Temple's bound or Lehmann's? 7 electrons in 6 orbitals of HS···CH₃···H with C 3.01 Å from S and 1.17 Å from H7

The reacting complex HS···CH₃···H, with C 3.01 Å from S and 1.17 Å from H7, in a straight line. Its heavy atoms lie in the xy plane. Bond lengths in Å: C–H4 1.08. We keep 7 electrons in 6 localized ROHF/cc-pVDZ orbitals of the doublet, and freeze the other 20. Filled in the mean field: 1 = σ(C–H4), 2 = σ(C–H7), 3 = pz(S). Half filled: 4 = p(S). Empty: 5 = σ*(C–H7), 6 = σ*(C–H4).
H = Σ h_pq E_pq + ½ Σ (pq|rs) (E_pq E_rs − δ_qr E_ps), where E_pq = a†_p↑ a_q↑ + a†_p↓ a_q↓. It is defined by these rounded integrals, in millihartree, with h_pq = h_qp and (pq|rs) = (qp|rs) = (rs|pq). Any others are small, and are set to zero.
h11 = −2685, h22 = −2462, h33 = −1890, h44 = −1941, h55 = −1761, h66 = −1799, h12 = −126, h13 = −1, h14 = −21, h15 = −33, h16 = −147, h23 = 3, h24 = −1, h25 = −234, h26 = −57, h34 = 7, h35 = 2, h36 = 5, h45 = −4, h46 = −7, h56 = −12
(11|11) = 693, (11|22) = 400, (11|33) = 177, (11|44) = 193, (11|55) = 416, (11|66) = 632, (22|22) = 649, (22|33) = 140, (22|44) = 152, (22|55) = 604, (22|66) = 405, (33|33) = 467, (33|44) = 420, (33|55) = 146, (33|66) = 173, (44|44) = 477, (44|55) = 160, (44|66) = 187, (55|55) = 612, (55|66) = 423, (66|66) = 629
(12|12) = 17, (15|15) = 21, (16|16) = 151, (24|24) = 4, (25|25) = 152, (26|26) = 17, (34|34) = 26, (45|45) = 3, (56|56) = 21
(11|12) = 19, (11|14) = 25, (11|15) = 9, (11|16) = −4, (11|24) = −9, (11|25) = 97, (11|26) = 25, (11|34) = −4, (11|36) = −4, (11|45) = 4, (11|56) = 8, (22|12) = 24, (22|14) = 11, (22|15) = 27, (22|16) = 84, (22|24) = −34, (22|25) = −7, (22|26) = 15, (22|36) = −4, (22|45) = 19, (22|46) = 3, (22|56) = 10, (33|12) = −6, (33|14) = −9, (33|15) = −8, (33|24) = 17, (33|25) = 19, (33|36) = 5, (33|45) = −18, (33|56) = −4, (44|12) = −7, (44|14) = −11, (44|15) = −9, (44|24) = 20, (44|25) = 22, (44|36) = 4, (44|45) = −20, (44|56) = −5, (55|12) = 17, (55|14) = 12, (55|15) = 20, (55|16) = 95, (55|24) = −31, (55|26) = 10, (55|36) = −4, (55|45) = 18, (55|46) = 4, (55|56) = 4, (66|12) = 13, (66|14) = 22, (66|15) = 6, (66|16) = −10, (66|24) = −10, (66|25) = 102, (66|26) = 19, (66|34) = −3, (66|36) = −5, (66|45) = 3, (66|56) = 3
(12|15) = 17, (12|16) = 6, (12|25) = 6, (12|26) = 15, (12|56) = 15, (14|25) = 3, (15|16) = 3, (15|25) = −3, (15|26) = 14, (15|56) = 18, (16|24) = −5, (16|25) = 41, (16|26) = −3, (16|46) = 8, (16|56) = −4, (24|25) = 8, (24|45) = −3, (25|26) = 4, (25|45) = −12, (25|56) = −3, (26|56) = 17

The aim is a narrow proved window on the lowest doublet level. The exact low levels and their states were computed first, by diagonalization. No proof relies on them, but they were used to pose the problem, and help to choose where to start, which bounds to try or keep and when to stop. A ket such as |2u2du0⟩ is the normalized, spin-adapted configuration with those occupations n1, n2, …, where u and d are single electrons that raise and lower the running spin by ½ (Condon–Shortley phases, creators in orbital order). Numbers are shown rounded, so 0.00 need not be exactly zero, and bounds are rounded outwards. Any number whose inputs aren't all shown comes from unrounded values, and a list of the lowest or largest may stop within a tie.

Setting up
E₁ ≤ E₂ ≤ … are the levels of H on the 210 doublet configurations of 7 electrons.
Measure energies from ⟨222u00|H|222u00⟩ = −9872. The mean field of |222u00⟩, F_pq = h_pq + Σ_r n_r [(pq|rr) − ½(pr|rq)], has F11 = −662, F22 = −600, F33 = −382, F44 = −202.5, F55 = 556.5, F66 = 640, F12 = −102, F24 = −9 and F45 = −12, with the rest at most 4 in size.
The lowest diagonal energies:
  |222u00⟩ at 0
  ⟨22u200|H|22u200⟩ = F44 − F33 + ½(44|44) − (33|44) + ½(34|34) = −202.5 + 382 + ½·477 − 420 + ½·26 = 11 (pz(S) → p(S))
  ⟨2u2200|H|2u2200⟩ = F44 − F22 + ½(44|44) − (22|44) + ½(24|24) = −202.5 + 600 + ½·477 − 152 + ½·4 = 486 (σ(C–H7) → p(S))
  ⟨u22200|H|u22200⟩ = F44 − F11 + ½(44|44) − (11|44) = −202.5 + 662 + ½·477 − 193 = 505 (σ(C–H4) → p(S))

A trial state for E₁
Let ψ be the normalized lowest state in a trial space of selected configurations, with the mean μ (an upper bound), the residual r = (H − μ)ψ and the variance σ² = |r|². Select |222u00⟩. Then μ = 0.0 and σ² = 52300. Adding a configuration f, with residual r and Δ = H_ff − μ, should lower μ by the second-order gain √(Δ²/4 + r²) − Δ/2 ≈ r²/Δ. Each addition cancels its share of σ², but brings new residuals.
Candidates to add:
  |202u20⟩ (σ(C–H7)² → σ*(C–H7)²): r = 152, Δ = 1462, gain 16, share 44%
  |uu2udd⟩: r = 38.2, Δ = 1642, gain 0.89, share 3%
  |ud2uud⟩: r = −48, Δ = 1421, gain 1.6, share 4%
  |022u02⟩ (σ(C–H4)² → σ*(C–H4)²): r = 151, Δ = 1700, gain 13, share 44%
Add |202u20⟩ and |022u02⟩, the best two of these for μ. Then μ = −28.69 and σ² = 6350. If the first level is E and the second is at least β > μ, then ⟨(H − E)(H − β)⟩ ≥ 0 gives Temple's bound E ≥ μ − σ²/(β − μ), whose last term is the loss.

How many states to follow
The eigenvalues θ₁ ≤ θ₂ ≤ … of H in a trial space of selected configurations (Ritz values) bound the levels from above. Their unit vectors φ_k, with the largest coefficient positive, have residuals r_k = (H − θ_k)φ_k outside that space. Select |222u00⟩, |22u200⟩, |u22200⟩, |2u2du0⟩, |2u2200⟩, |202u20⟩, |022u02⟩ and |20u220⟩. Their matrix's lower triangle:
  |222u00⟩: 0
  |22u200⟩: 1, 11
  |u22200⟩: 3, 1, 505
  |2u2du0⟩: −1.4, 0, 2.1, 634.5
  |2u2200⟩: −1, −3, 109, 34.65, 486
  |202u20⟩: 152, 0, 0, 0, 12, 1462
  |022u02⟩: 151, 0, −8, 0, 0, 0, 1700
  |20u220⟩: 0, 152, 0, 0, 0, 1, 0, 1478
The lowest Ritz values are −28.8, −4.6, 383.7, 591.3 and 650.4, and |r₁|² = 6350. As no β can pass θ₂, Temple's bound for φ₁ must lose at least 6350/24 = 260. Lehmann's bound is Temple's for m states at once. If level m + 1 is at least β > θ_m, then levels 1 to m are at least the eigenvalues, in order, of the matrix L_kl = θ_k δ_kl − r_k·r_l/√((β − θ_k)(β − θ_l)).
Up to E₅, the exact levels have gaps of over 25 above E₂ and E₃. A proof was sought for each. To show Lehmann's bound, the gap above E₃ was picked, by comparing the results for two or more states. So follow three states.

A lower bound on E₄
A short sum of squares and the bootstrap with a penalty were tried first, without success. Gershgorin's theorem, with positive weights w, comes from a square (w_g c_f ± w_f c_g)² in the amplitudes of each two coupled configurations. Outside a chosen model space, it puts H above the diagonal matrix G_f = H_ff − R_f/w_f, with R_f = Σ |H_fg| w_g over the others outside. If the model space has m configurations, then by min-max level m + 1 is at least the lowest row G_f.
Take |222u00⟩, |22u200⟩ and |2u2200⟩ as the model space. Equal weights give:
  |u22200⟩: 505 − (152 to |u02220⟩ + 72 to |uu22d0⟩ + 66 to |ud22u0⟩ + 291 to 27 others) = −76
  |2u2du0⟩: 634.5 − (151 to |0u2du2⟩ + 129 to |2u2ud0⟩ + 83.5 to |u22du0⟩ + 347 to 42 others) = −76
The other 205 rows are at least −48. So E₄ ≥ −76. No weights can lift every row above a configuration's second-order energy, the lowest root of t = H_ff − Σ H_fg²/(H_gg − t), since each neighbour g needs w_g ≥ |H_fg| w_f/(H_gg − t). The lowest root, for |u22200⟩, is t = 505 − 152²/(1956 − t) − 72²/(1292.5 − t) − 66²/(1153.5 − t) − … = 469. The true limit for weights is 435 (computed), the lowest level outside the model space if every coupling is made negative. To reach a target t, start at w = 1 and keep raising each weight to the first whole number above R_f/(H_ff − t).
Take the target t = 430, which bisection finds to be the highest multiple of 10 that weights of up to 200 reach. 28 rows fall short, the worst needing 581/75 = 7.7 for |u22200⟩, 710/204.5 = 3.5 for |2u2du0⟩ and 690/212 = 3.3 for |2ud2u0⟩. The weights settle at 185 for |u22200⟩; 129 for |2u2du0⟩; 89 for |2u2ud0⟩; 61 for |u22du0⟩; 57 for |u22d0u⟩; 52 for |u22ud0⟩; 49 for |u22u0d⟩; 2 to 48 for 141 more; 1 elsewhere. For example:
  |u22200⟩: 505 − (152·24 to |u02220⟩ + 66·34 to |ud22u0⟩ + 7979 to 28 others)/185 = 430
  |2u2du0⟩: 634.5 − (129·89 to |2u2ud0⟩ + 83.5·61 to |u22du0⟩ + 9787 to 43 others)/129 = 430
So E₄ ≥ 430.

Trial states for E₁
Select |222u00⟩, |22u200⟩, |u22200⟩, |2u2du0⟩, |2u2200⟩, |202u20⟩, |022u02⟩ and |20u220⟩, and follow three states. Then θ = (−28.8, −4.6, 383.7) and |r|² = (6350, 28800, 42600). Here φ₁ = 0.99|222u00⟩ − 0.10|202u20⟩ − 0.09|022u02⟩ − 0.04|22u200⟩ + …; φ₂ = 0.99|22u200⟩ − 0.10|20u220⟩ + 0.04|222u00⟩ + 0.01|2u2200⟩ + …; φ₃ = 0.74|2u2200⟩ − 0.66|u22200⟩ − 0.10|2u2du0⟩ − 0.01|222u00⟩ + …. With β = 430, L11 = −28.77 − 6350/459 = −43, L22 = −4.6 − 28800/435 = −71, L33 = 383.716 − 42636/46.284 = −537.5, L12 = 890/√(459·435) = 2.0, L13 = 715/√(459·46.284) = 4.9 and L23 = −90.7/√(435·46.284) = −0.64. Its eigenvalues give E₁ ≥ −538, E₂ ≥ −72 and E₃ ≥ −43. From here, aim for a window of at most 0.5 on E₁.
Large residuals:
  |2u2ud0⟩: H_ff = 781.5, r₁ = 5.6, r₂ = −0.11, r₃ = −0.74·40 − 0.097·129 − 0.66·3.7 − 0.011·4.9 + … = −45
  |uu22d0⟩: H_ff = 1292.5, r₁ = −2.5, r₂ = 0.41, r₃ = 0.66·72 + 0.74·38 + 0.011·3.7 + 0.0068·3.7 = 76
  |uu220d⟩: H_ff = 1380, r₁ = −4.9, r₂ = 0.44, r₃ = 0.74·82 + 0.66·21 + 0.011·6.1 + 0.0028·6.1 = 75
  |ud220u⟩: H_ff = 1246, r₁ = −3.0, r₂ = 0.28, r₃ = 0.74·69 − 0.66·21 + 0.011·3.5 + 0.0028·3.5 = 37
  |ud2uud⟩: H_ff = 1421, r₁ = −0.990·47.6 + 0.10·9.5 + 0.087·9.5 − 0.0018·1.2 = −45, r₂ = −1.8, r₃ = 0.71
  |u02220⟩: H_ff = 1956, r₁ = −1.3, r₂ = −0.66, r₃ = −0.66·152 + 0.74·3 − 0.097·2.1 − 0.0068 + … = −99
  |u022ud⟩: H_ff = 2142, r₁ = −0.30, r₂ = −0.38, r₃ = −0.74·50 − 0.66·4.9 − 0.097·8.7 = −41
  |02u202⟩: H_ff = 1707, r₁ = −5.9, r₂ = 0.994·151 + 0.0035 = 150, r₃ = −1.1
  |0u2202⟩: H_ff = 2164, r₁ = 0.74, r₂ = 1.1, r₃ = 0.74·151 − 0.66·3 − 0.0028 = 110
This step's goal is to bring the window on E₁ below 0.46. Steps of up to six configurations were tried, but the best of each size falls short of that, so settle for a smaller one. Add |2u2ud0⟩, |uu220d⟩, |ud2uud⟩, |02u202⟩ and |0u2202⟩, the best five of these for the window on E₁. Then θ = (−30.3, −17.6, 366.1) and |r|² = (3860, 6440, 21600). With β = 430, L11 = −30.29 − 3860/460 = −38.7, L22 = −17.6 − 6440/448 = −32.0, L33 = 366.1 − 21640/63.9 = 27, L12 = 192/√(460·448) = 0.42, L13 = 177/√(460·63.9) = 1.0 and L23 = −80.4/√(448·63.9) = −0.48. Its eigenvalues give E₁ ≥ −38.8, E₂ ≥ −32.0 and E₃ ≥ 27. Choosing by |r₃| gives θ = (−28.8, −4.6, 355.7), |r|² = (6290, 28800, 7690), E₁ ≥ −71.1.
Large residuals:
  |2u2020⟩: H_ff = 1543, r₁ = 15, r₂ = 1.2, r₃ = 3.4
  |ud2u20⟩: H_ff = 1537, r₁ = 17, r₂ = 1.3, r₃ = 5.5
  |uu2udd⟩: H_ff = 1642, r₁ = 22, r₂ = 1.7, r₃ = 0.75
  |uu2ddu⟩: H_ff = 1543, r₁ = 14, r₂ = 1.1, r₃ = −2.4
  |ud2udu⟩: H_ff = 1406, r₁ = 26, r₂ = 2.0, r₃ = 2.0
  |ud2u02⟩: H_ff = 1682, r₁ = 15, r₂ = 1.2, r₃ = 4.5
  |udu2ud⟩: H_ff = 1434, r₁ = 3.5, r₂ = −45, r₃ = 0.34
  |u02220⟩: H_ff = 1956, r₁ = −1.2, r₂ = −0.69, r₃ = −90
  |022u20⟩: H_ff = 2120, r₁ = 18, r₂ = 1.3, r₃ = 0.43
  |002u22⟩: H_ff = 3170, r₁ = −30, r₂ = −2.3, r₃ = −2.0
This step's goal is to bring the window on E₁ below 0.46. Steps of up to six configurations were tried, but the best of each size falls short of that. Add all but |uu2ddu⟩, |ud2u02⟩, |udu2ud⟩ and |u02220⟩, the best six of these for the window on E₁. Then θ = (−31.79, −17.63, 366.10) and |r|² = (973, 6430, 21600). With β = 430, L11 = −31.79305 − 972.767/461.793 = −33.89955, L22 = −17.63 − 6430/447.6 = −31.996, L33 = 366.10 − 21620/63.9 = 27.8, L12 = 367.3/√(461.793·447.6) = 0.808, L13 = 391/√(461.793·63.9) = 2.28 and L23 = −67.5/√(447.6·63.9) = −0.40. Its eigenvalues give E₁ ≥ −34.28, E₂ ≥ −31.8 and E₃ ≥ 27.
The largest |r| are 90 on |u02220⟩, 73 on |uu22d0⟩ and 45 on |udu2ud⟩. Totals above each cut:
  above 20: 14 configurations, gain 0.12, 2.6, 18, share 17%, 66%, 94%
  above 10: 29 configurations, gain 0.45, 3.7, 19, share 77%, 95%, 98%
  above 5: 38 configurations, gain 0.53, 3.8, 19, share 91%, 98%, 99.5%
  above 2: 59 configurations, gain 0.59, 3.9, 19, share 98%, 99.7%, 99.91%
Here the gains are second-order estimates, and the shares are parts of |r|², for each state in turn. This step's goal is to bring the window on E₁ below 0.46. Of the cuts on |r| that were tried (50, 30, 20, 10 and 5), take the highest that meets the goal. Add all above 5, and then any whose new residuals are above it, which takes the trial space from 19 to 64 configurations. Then θ = (−32.344, −21.178, 347.012) and |r|² = (87.2, 131, 143). With β = 430, L11 = −32.3443 − 87.2/462.3 = −32.5329, L22 = −21.17844 − 131.5/451.2 = −21.4699, L33 = 347.012 − 143.4/83.0 = 345.28, L12 = −2.30/√(462.3·451.2) = −0.0050, L13 = −21.7/√(462.3·83.0) = −0.11 and L23 = −9.42/√(451.2·83.0) = −0.049. Its eigenvalues give E₁ ≥ −32.533, E₂ ≥ −21.470 and E₃ ≥ 345.28.

Result
Here φ₁ = 0.99|222u00⟩ − 0.10|202u20⟩ − 0.09|022u02⟩ − 0.09|22u200⟩ + …; φ₂ = 0.99|22u200⟩ − 0.10|20u220⟩ − 0.09|02u202⟩ + 0.09|222u00⟩ + …; φ₃ = 0.72|2u2200⟩ − 0.62|u22200⟩ − 0.18|2u2du0⟩ + 0.14|2u2ud0⟩ + ….
So E₁ lies in [−32.533, −32.344], a window of 0.189. Also E₂ lies in [−21.47, −21.178] and E₃ lies in [345.28, 347.012]. Diagonalization gives E₁ = −32.408, E₂ = −21.275, E₃ = 346.79 and E₄ = 503 (computed). Even with the exact E₂ as β, Temple's bound for φ₁ would lose 87.2/11 = 7.9.